H₅⁴⁺ as a bow tie, lowest π state: a two-sided bound from Temple's inequality, with the next level bounded by Sturmians

An electron moves around these fixed nuclei, with positions (x, y, z) in bohr:
  1: charge 1 at (0, 0, 0)
  2: charge 1 at (1.04, 0.48, 0)
  3: charge 1 at (1.04, −0.48, 0)
  4: charge 1 at (−1.04, 0.48, 0)
  5: charge 1 at (−1.04, −0.48, 0)
E is the lowest level that is odd in z. In atomic units, without the constant repulsion between the nuclei, H = −∇²/2 + V, where V is the sum over the nuclei of −(charge)/(distance from the nucleus). The lowest such state is χ = z times a positive function, as it has no nodes beyond those that its symmetry forces. Since ∇²χ = 0, ∇²(χf) = χΔf, where Δf = ∇²f + 2∇χ·∇f/χ.
A variational calculation with many Gaussians gives E ≈ −1.9752 (computed). It guides the search, but the proof does not rely on it. The task is to bound E from both sides, without a basis set. Proved bounds are rounded outwards at each step, and the window comes from the printed bounds.

Let E₁ be the next level among states that are odd in z and even in x and y, as the lowest one is. On these states (H − E)(H − E₁) ≥ 0, as no level lies between. For a trial state with mean ⟨H⟩ < E₁ and variance σ² = ⟨H²⟩ − ⟨H⟩², that gives
  ⟨H⟩ − σ²/(E₁ − ⟨H⟩) ≤ E ≤ ⟨H⟩ (Temple's inequality).
E₁ may be replaced by a proved lower bound that is still above ⟨H⟩, but not by a variational estimate, which is too high. So first bound E₁ from below.

Let T = (k² − ∇²)/2. By the Birman–Schwinger principle, H has as many levels below −k²/2 as −kT⁻¹V has eigenvalues above k. For one nucleus of charge Z, that operator's eigenvalues are Z/n, and its eigenfunctions are the Sturmians of shell n, which are hydrogen-like orbitals that all have the exponent k. Keep the shells n ≤ N on each nucleus, and raise its other eigenvalues to Z/(N + 1). In the inner product ⟨f|T|g⟩, that gives
  −kT⁻¹V ≤ C + F,
where the number C is the sum of Z/(N + 1) over the nuclei, and F is the sum of Z(1/n − 1/(N + 1)) times the projection on each shell that is kept. F has finite rank, so its eigenvalues are those of a small matrix of the Sturmians' overlaps. These are polynomials times exponentials, such as (1 + kR) exp(−kR) for two 1s Sturmians a distance R apart. If C plus F's second largest eigenvalue on these states is at most k, then E₁ ≥ −k²/2. Each step tries one more shell on each group of nuclei, up to N = 3, and keeps the best if it gains enough. Here are the smallest such k, rounded up, as shells are added, where N is listed for the groups of nuclei {1} and {2, 3, 4, 5}:
  N | size of the matrix | C | k | F's two largest eigenvalues | −k²/2, rounded down
  2, 2 | 2 | 1.667 | 1.71 | 0.482, 0.041 | −1.47
  3, 2 | 3 | 1.583 | 1.69 | 0.562, 0.106 | −1.43
  2, 3 | 5 | 1.333 | 1.51 | 0.809, 0.175 | −1.15 (kept)
One more step, not shown, raises the bound by less than 5% of its distance from the computed E, so it is not kept. At k = 1.51, the condition was verified in interval arithmetic, which proves E₁ ≥ −1.15.

Terms that are alike share a coefficient, and are written as sums:
  Σ is over all the nuclei
  Σ_A is over nucleus 1
  Σ_B is over nuclei 2, 3, 4 and 5
  Σ_K is over the pairs (2, 3) and (4, 5), 0.96 apart
  Σ_L is over the pairs (1, 2), (1, 3), (1, 4) and (1, 5), 1.1 apart
Inside a sum, a is the electron's distance from the first nucleus and b from the second. So |∇a| = 1 and Δa = 4/a, and c = ∇a·∇b is the cosine of the angle between the directions to the two nuclei. Also r² = x² + y² + z².

Now take ψ = χP, with P a combination of Slater-like functions, so that Hψ = χ(VP − ΔP/2). The variance is the mean square of Hψ/ψ − ⟨H⟩, the deviation of the local energy. The tables of regions show where that is large, but do not steer the search. Each round scans a fixed list of functions, with exponents and constants sized from the variational calculation, skipping any that are nearly combinations of those in use. Of the candidates that do not raise ⟨H⟩ too far, it keeps the one that gives the least σ². The others shown are sampled afterwards, favouring a low σ² or ⟨H⟩ but leaving out near-ties with the one kept. These rounds are only computed, and the last state is then treated rigorously.

Using the computed E, draw an exponent at random near 0.9√(−2E), and round it. Start with equal orbitals on all the nuclei, P = Σ(exp(−1.9a)).
Then ⟨H⟩ ≈ −1.89 and σ² ≈ 0.39. Temple's correction is about 0.39/0.74 ≈ 0.53.

Round 1. The variance comes from these regions:
  region | probability | share of σ² | mean deviation there
  within 0.3 of nucleus 1 | under 0.5% | 4% | 3.3
  within 0.3 of nucleus 2, 3, 4 or 5 | under 0.5% | 30% | 5
  in between | 99% | 66% | within ±0.05
  over 3 from every nucleus | 1% | under 0.5% | −0.17
Some of the candidates have these Laplacians:
  f = exp(−1.9√(2 + r²)), Δf = (3.61r²/(2 + r²) + 1.9r²/((2 + r²)√(2 + r²)) − 9.5/√(2 + r²)) exp(−1.9√(2 + r²)).
  f = Σ_A(exp(−3a)), Δf = Σ_A((9 − 12/a) exp(−3a)).
  f = Σ_A(a exp(−1.9a)), Δf = Σ_A((4/a − 11.4 + 3.61a) exp(−1.9a)).
  f = Σ_L(ab exp(−0.95a − 0.95b)), Δf = Σ_L((4a/b + 4b/a − 1.9a(3 + c) − 1.9b(3 + c) + 2c + 1.805ab(1 + c)) exp(−0.95a − 0.95b)).
  f = x² exp(−3√(5 + r²)), Δf = (2 + 9r²x²/(5 + r²) + 3r²x²/((5 + r²)√(5 + r²)) − 27x²/√(5 + r²)) exp(−3√(5 + r²)).
With the coefficients that minimize σ² for each of the 90 candidates, the results include:
  function | its coefficient | ⟨H⟩ | σ²
  exp(−1.9√(2 + r²)) | 28 | −1.9719 | 0.0150
  Σ_A(exp(−3a)) | −0.18 | −1.8897 | 0.388
  Σ_A(a exp(−1.9a)) | 3.8 | −1.9623 | 0.0573
  Σ_L(ab exp(−0.95a − 0.95b)) | 0.45 | −1.8870 | 0.121
  x² exp(−3√(5 + r²)) | 120 | −1.8630 | 0.381
Keep exp(−1.9√(2 + r²)). Rounded, P = Σ(exp(−1.9a)) + 30 exp(−1.9√(2 + r²)).
Then ⟨H⟩ ≈ −1.971 and σ² ≈ 0.015. Temple's correction is about 0.015/0.82 ≈ 0.018.

Round 2. The variance comes from these regions:
  region | probability | share of σ² | mean deviation there
  within 0.3 of nucleus 1 | under 0.5% | 1% | −0.40
  within 0.3 of nucleus 2, 3, 4 or 5 | under 0.5% | 12% | 0.9
  in between | 98% | 87% | within ±0.005
  over 3 from every nucleus | 2% | under 0.5% | 0.037
Some of the candidates have these Laplacians:
  f = Σ_L(exp(−0.95a − 0.95b)), Δf = Σ_L((−3.8/a − 3.8/b + 1.805(1 + c)) exp(−0.95a − 0.95b)).
  f = Σ_L(a² exp(−1.9b)), Δf = Σ_L((10 − 7.6a²/b + 3.61a² − 7.6ac) exp(−1.9b)).
  f = exp(−3√(5 + r²)), Δf = (9r²/(5 + r²) + 3r²/((5 + r²)√(5 + r²)) − 15/√(5 + r²)) exp(−3√(5 + r²)).
  f = Σ_L(exp(−0.38a − 1.52b)), Δf = Σ_L((−1.52/a − 6.08/b + 0.1444(17 + 8c)) exp(−0.38a − 1.52b)).
  f = Σ_L((b² − a²) exp(−3b)), Δf = Σ_L((12a²/b − 24b − 9a² + 12ac + 9b²) exp(−3b)).
  f = Σ_A(exp(−6a)), Δf = Σ_A((36 − 24/a) exp(−6a)).
With the coefficients that minimize σ² for each of the 89 candidates, the results include:
  function | its coefficient | ⟨H⟩ | σ²
  Σ_L(exp(−0.95a − 0.95b)) | 1.7 | −1.9739 | 0.00651
  Σ_L(a² exp(−1.9b)) | −0.057 | −1.9724 | 0.0131
  exp(−3√(5 + r²)) | 230 | −1.9728 | 0.0146
  Σ_L(exp(−0.38a − 1.52b)) | 1.6 | −1.9724 | 0.0131
  Σ_L((b² − a²) exp(−3b)) | 0.28 | −1.9746 | 0.00348
  Σ_A(exp(−6a)) | no gain (meaning under about 1%)
Keep Σ_L((b² − a²) exp(−3b)). Rounded, P = Σ(exp(−1.9a)) + 15 exp(−1.9√(2 + r²)) + 0.3 Σ_L((b² − a²) exp(−3b)).
Then ⟨H⟩ ≈ −1.9746 and σ² ≈ 0.0036. Temple's correction is about 0.0036/0.82 ≈ 0.0044.

Round 3. The variance comes from these regions:
  region | probability | share of σ² | mean deviation there
  within 0.3 of nucleus 1 | under 0.5% | 16% | 0.6
  within 0.3 of nucleus 2, 3, 4 or 5 | under 0.5% | 12% | 0.3
  in between | 99% | 72% | within ±0.005
  over 3 from every nucleus | 1% | under 0.5% | 0.022
Some of the candidates have these Laplacians:
  f = Σ_B(a² exp(−6a)), Δf = Σ_B((10 − 48a + 36a²) exp(−6a)).
  f = Σ_L(b exp(−1.9a)), Δf = Σ_L((4/b − 7.6b/a + 3.61b − 3.8c) exp(−1.9a)).
  f = Σ_L(ab exp(−3a − 3b)), Δf = Σ_L((4a/b + 4b/a − 6a(3 + c) − 6b(3 + c) + 2c + 18ab(1 + c)) exp(−3a − 3b)).
  f = Σ_K((a − b) exp(−1.9a) + (b − a) exp(−1.9b)), Δf = Σ_K((4/a − 7.6(a − b)/a − 4/b + 3.8(c − 1) + 3.61(a − b)) exp(−1.9a) + (−4/a + 4/b − 7.6(b − a)/b + 3.8(c − 1) + 3.61(b − a)) exp(−1.9b)).
  f = Σ_L(b² exp(−1.9a)), Δf = Σ_L((10 − 7.6b²/a + 3.61b² − 7.6bc) exp(−1.9a)).
With the coefficients that minimize σ² for each of the 88 candidates, the results include:
  function | its coefficient | ⟨H⟩ | σ²
  Σ_B(a² exp(−6a)) | 1.1 | −1.9746 | 0.00314
  Σ_L(b exp(−1.9a)) | −0.027 | −1.9746 | 0.00324
  Σ_L(ab exp(−3a − 3b)) | 5.0 | −1.9747 | 0.00210
  Σ_K((a − b) exp(−1.9a) + (b − a) exp(−1.9b)) | 0.12 | −1.9747 | 0.00260
  Σ_L(b² exp(−1.9a)) | −0.030 | −1.9748 | 0.00296
Keep Σ_L(ab exp(−3a − 3b)). Rounded, P = Σ(exp(−1.9a)) + 18 exp(−1.9√(2 + r²)) + 0.25 Σ_L((b² − a²) exp(−3b)) + 5 Σ_L(ab exp(−3a − 3b)).
Then ⟨H⟩ ≈ −1.9746 and σ² ≈ 0.0021. Temple's correction is about 0.0021/0.82 ≈ 0.0026.

Round 4. The variance comes from these regions:
  region | probability | share of σ² | mean deviation there
  within 0.3 of nucleus 1 | under 0.5% | 1% | 0.07
  within 0.3 of nucleus 2, 3, 4 or 5 | under 0.5% | 8% | 0.23
  in between | 99% | 91% | −0.001
  over 3 from every nucleus | 1% | under 0.5% | 0.027
Some of the candidates have these Laplacians:
  f = Σ_L(ab exp(−1.5a − 1.5b)), Δf = Σ_L((4a/b + 4b/a − 9a − 9b + 2c + 4.5ab − 3ac − 3bc + 4.5abc) exp(−1.5a − 1.5b)).
  f = Σ_K(exp(−1.5a − 1.5b)), Δf = Σ_K((−6/a − 6/b + 4.5 + 4.5c) exp(−1.5a − 1.5b)).
  f = x² exp(−3√(2 + r²)), Δf = (2 + 9r²x²/(2 + r²) + 3r²x²/((2 + r²)√(2 + r²)) − 27x²/√(2 + r²)) exp(−3√(2 + r²)).
With the coefficients that minimize σ² for each of the 87 candidates, the results include:
  function | its coefficient | ⟨H⟩ | σ²
  Σ_L(ab exp(−1.5a − 1.5b)) | 0.44 | −1.97501 | 0.00139
  Σ_L(b exp(−1.9a)) | −0.019 | −1.97477 | 0.00200
  Σ_K(exp(−1.5a − 1.5b)) | 0.18 | −1.97472 | 0.00199
  x² exp(−3√(2 + r²)) | 11 | −1.97482 | 0.00123
Keep x² exp(−3√(2 + r²)). Rounded, P = Σ(exp(−1.9a)) + 20 exp(−1.9√(2 + r²)) + 0.23 Σ_L((b² − a²) exp(−3b)) + 6 Σ_L(ab exp(−3a − 3b)) + 10x² exp(−3√(2 + r²)).
Then ⟨H⟩ ≈ −1.9748 and σ² ≈ 0.0013. Temple's correction is about 0.0013/0.82 ≈ 0.0016.

Round 5. The variance comes from these regions:
  region | probability | share of σ² | mean deviation there
  within 0.3 of nucleus 1 | under 0.5% | 5% | −0.16
  within 0.3 of nucleus 2, 3, 4 or 5 | under 0.5% | 6% | 0.16
  in between | 99% | 88% | within ±0.0005
  over 3 from every nucleus | 1% | 1% | 0.024
Some of the candidates have these Laplacians:
  f = exp(−1.9√(5 + r²)), Δf = (3.61r²/(5 + r²) + 1.9r²/((5 + r²)√(5 + r²)) − 9.5/√(5 + r²)) exp(−1.9√(5 + r²)).
  f = Σ_K(exp(−0.95a − 0.95b)), Δf = Σ_K((−3.8/a − 3.8/b + 1.805(1 + c)) exp(−0.95a − 0.95b)).
  f = z² exp(−1.9√(5 + r²))/(5 + r²), Δf = (6/(5 + r²) − 17.1z²/((5 + r²)√(5 + r²)) − 18z²/(5 + r²)² + 3.61r²z²/(5 + r²)² + 9.5r²z²/((5 + r²)²√(5 + r²)) + 8r²z²/(5 + r²)³) exp(−1.9√(5 + r²)).
  f = Σ_K(b exp(−1.9a) + a exp(−1.9b)), Δf = Σ_K((4/b − 7.6b/a + 3.61b − 3.8c) exp(−1.9a) + (4/a − 7.6a/b + 3.61a − 3.8c) exp(−1.9b)).
With the coefficients that minimize σ² for each of the 86 candidates, the results include:
  function | its coefficient | ⟨H⟩ | σ²
  exp(−1.9√(5 + r²)) | −10 | −1.97507 | 7.94×10⁻⁴
  Σ_K(exp(−0.95a − 0.95b)) | 0.14 | −1.97483 | 0.00119
  z² exp(−1.9√(5 + r²))/(5 + r²) | −6.7 | −1.97495 | 0.00100
  Σ_K(b exp(−1.9a) + a exp(−1.9b)) | −0.10 | −1.97504 | 6.09×10⁻⁴
Keep Σ_K(b exp(−1.9a) + a exp(−1.9b)). Rounded, P = Σ(exp(−1.9a)) + 21 exp(−1.9√(2 + r²)) + 0.2 Σ_L((b² − a²) exp(−3b)) + 5.5 Σ_L(ab exp(−3a − 3b)) + 14x² exp(−3√(2 + r²)) − 0.1 Σ_K(b exp(−1.9a) + a exp(−1.9b)).
Then ⟨H⟩ ≈ −1.97503 and σ² ≈ 6.2×10⁻⁴. Temple's correction is about 6.2×10⁻⁴/0.83 ≈ 7.5×10⁻⁴.
One more round finds a smaller σ², but it is below the search's preset floor on σ², so that state is not kept, and the search stops.

For the last state kept, integration with interval arithmetic on boxes, with separate bounds at the nuclei and far away, gives −1.975096 ≤ ⟨H⟩ ≤ −1.974972 and σ² ≤ 6.26×10⁻⁴. Temple's correction is at most 6.26×10⁻⁴/0.824 ≤ 7.60×10⁻⁴, which proves −1.975856 ≤ E ≤ −1.974972, a window of 8.8×10⁻⁴.